Bound states of a waveguide link with two leads

← A · · · · · ·
· B · · C · · ·
D E F G H I J K
· L M · · N O ·
· P · · · · ↓ ·
Q R · · · · · ·

A to R are unit squares. Each arrow continues its row or column to infinity. With hard walls, bound the eigenvalues λₙ of −∇² below the continuum.

Bounds are rounded outwards (lower ones down, upper ones up). Gaps and binding energies come from the printed numbers.

The leads are 1 wide, so the continuum's edge is π² = 9.869604. Cutting off the leads and separating these pieces, with Neumann conditions on all sides that aren't entirely wall, can only lower any level that lies below the edge:

piece | size | hard on | levels/π²
A | 1×1 | right, top | (1/2)² + (1/2)² = 1/2; too high: (1/2)² + (3/2)² = 5/2
B, P | 1×1 | left, right | too high: 1 + 0 = 1
CH, FM | 1×2 | bottom, top | 0 + (1/2)² = 1/4; too high: 0 + 1 = 1
D | 1×1 | left, bottom, top | too high: (1/2)² + 1 = 5/4
EL | 1×2 | no side | 0 + 0 = 0; 0 + (1/2)² = 1/4; too high: 0 + 1 = 1
G | 1×1 | bottom, top | too high: 0 + 1 = 1
IJ | 2×1 | top | 0 + (1/2)² = 1/4; (1/2)² + (1/2)² = 1/2; too high: 1 + (1/2)² = 5/4
K | 1×1 | right, bottom, top | too high: (1/2)² + 1 = 5/4
NO | 2×1 | left, right | (1/2)² + 0 = 1/4; too high: 1 + 0 = 1
QR | 2×1 | left, right, bottom | (1/2)² + (1/2)² = 1/2; too high: 1 + (1/2)² = 5/4

With nine values below 1, at most nine levels lie there. Hard walls around EFLM (2×2, with 1/2) and IJNO (2×2, with 1/2) prove at least two.

Cut each lead off. A hard wall at the cut raises the levels. A Robin wall with the coefficient κ = √(t − ε), where t is that lead's threshold, can only lower any level that lies below the energy ε. With ε at the edge, finite elements (Lehmann–Goerisch from below, Ritz from above) bracket the count:

lead kept, in widths | Robin levels ≥ | hard levels ≤ | count | time
0 | 4.024, 4.075, 7.735, 8.001, 8.718, 9.042, 9.413, 9.830, 10.20 | 4.026, 4.478, 7.912, 8.347, 9.085, 9.799, 10.21 | 6 to 8 | 0.7 s
1/2 | 4.024, 4.282, 7.818, 8.251, 9.063, 9.124, 9.596, 9.843, 10.20 | 4.026, 4.315, 7.857, 8.307, 9.079, 9.765, 10.17 | 6 to 8 | 0.6 s
3/2 | 4.024, 4.298, 7.836, 8.279, 9.069, 9.317, 9.667, 9.843, 10.19 | 4.026, 4.299, 7.840, 8.286, 9.074, 9.490, 9.797, 9.978 | 7 to 8 | 0.6 s

Putting ε at each level gives the lower bounds below, and trial tails that decay at the rate κ give the upper ones. Binding is the edge minus the upper bound.

n | κ | lower | upper | binding/edge | gap/binding
1 | 2.417 | 4.02489 | 4.02493 | 59.2% | 0.00068%
2 | 2.36 | 4.29855 | 4.29859 | 56.4% | 0.00072%
3 | 1.425 | 7.83786 | 7.83815 | 20.6% | 0.014%
4 | 1.259 | 8.28246 | 8.28296 | 16.1% | 0.032%
5 | 0.8928 | 9.07217 | 9.07228 | 8.08% | 0.014%
6 | 0.6938 | 9.38788 | 9.38803 | 4.88% | 0.031%
7 | 0.3842 | 9.72170 | 9.72187 | 1.50% | 0.12%
8 | 0.1233 | 9.85411 | 9.85434 | 0.15% | 1.5%

So exactly eight levels lie below the edge, and the hard walls miss one. The maps give the trial probabilities in percent (uncertified), with the sign of ψ, or ± where both signs matter.

n = 1, with under 1% in the leads (rounding makes the sum 101%):
 · <1  ·  ·  ·  ·  ·  ·
 ·  1  ·  · <1  ·  ·  ·
 1 33 23  1 <1 <1 <1 <1
 · 23 18  ·  · <1 <1  ·
 ·  1  ·  ·  ·  ·  ·  ·
<1 <1  ·  ·  ·  ·  ·  ·

n = 2, with 1% in the leads:
  ·  <1   ·   ·   ·   ·   ·   ·
  ·  <1   ·   ·  <1   ·   ·   ·
 <1  <1  <1  <1  +1 +25 +25  +1
  ·  <1  <1   ·   · +21 +26   ·
  ·  <1   ·   ·   ·   ·   ·   ·
 <1  <1   ·   ·   ·   ·   ·   ·

n = 3, with 1% in the leads:
  ·  <1   ·   ·   ·   ·   ·   ·
  ·  <1   ·   · +10   ·   ·   ·
 <1  −1  +2 +10 +52 +13  −3  −1
  ·  <1  <1   ·   ·  ±1  −6   ·
  ·  <1   ·   ·   ·   ·   ·   ·
 <1  <1   ·   ·   ·   ·   ·   ·

n = 4, with 1% in the leads:
  ·  +5   ·   ·   ·   ·   ·   ·
  · +15   ·   ·  <1   ·   ·   ·
 +7 +37  ±5  −1  +1  +1  <1  <1
  ·  −9 −14   ·   ·  <1  <1   ·
  ·  −3   ·   ·   ·   ·   ·   ·
 <1  −1   ·   ·   ·   ·   ·   ·

n = 5, with under 1% in the leads:
  ·  <1   ·   ·   ·   ·   ·   ·
  ·  <1   ·   ·  <1   ·   ·   ·
 <1  ±2 +22  +6  −1  −2  <1  <1
  · −19  ±3   ·   ·  <1  +1   ·
  · −20   ·   ·   ·   ·   ·   ·
 −5 −19   ·   ·   ·   ·   ·   ·

n = 6, with 34% in the leads:
  · +41   ·   ·   ·   ·   ·   ·
  · +10   ·   ·  <1   ·   ·   ·
 −2  −5  +2  +1  <1  <1  <1  <1
  ·  ±1  +1   ·   ·  <1  <1   ·
  ·  +1   ·   ·   ·   ·   ·   ·
 <1  +2   ·   ·   ·   ·   ·   ·

n = 7, with 32% in the leads:
  ·  −1   ·   ·   ·   ·   ·   ·
  ·  <1   ·   ·  +1   ·   ·   ·
 <1  ±1  +2  +4  +3  −8  −4  <1
  ·  −3  −1   ·   ·  ±2 +17   ·
  ·  +4   ·   ·   ·   ·   ·   ·
 +4 +13   ·   ·   ·   ·   ·   ·

n = 8, with 30% in the leads:
  ·  <1   ·   ·   ·   ·   ·   ·
  ·  <1   ·   ·  <1   ·   ·   ·
 <1  ±1  +8  +2  −1  ±1  +8  +2
  ·  −9  ±2   ·   ·  −2  −4   ·
  ·  ±4   ·   ·   ·   ·   ·   ·
 +7 +19   ·   ·   ·   ·   ·   ·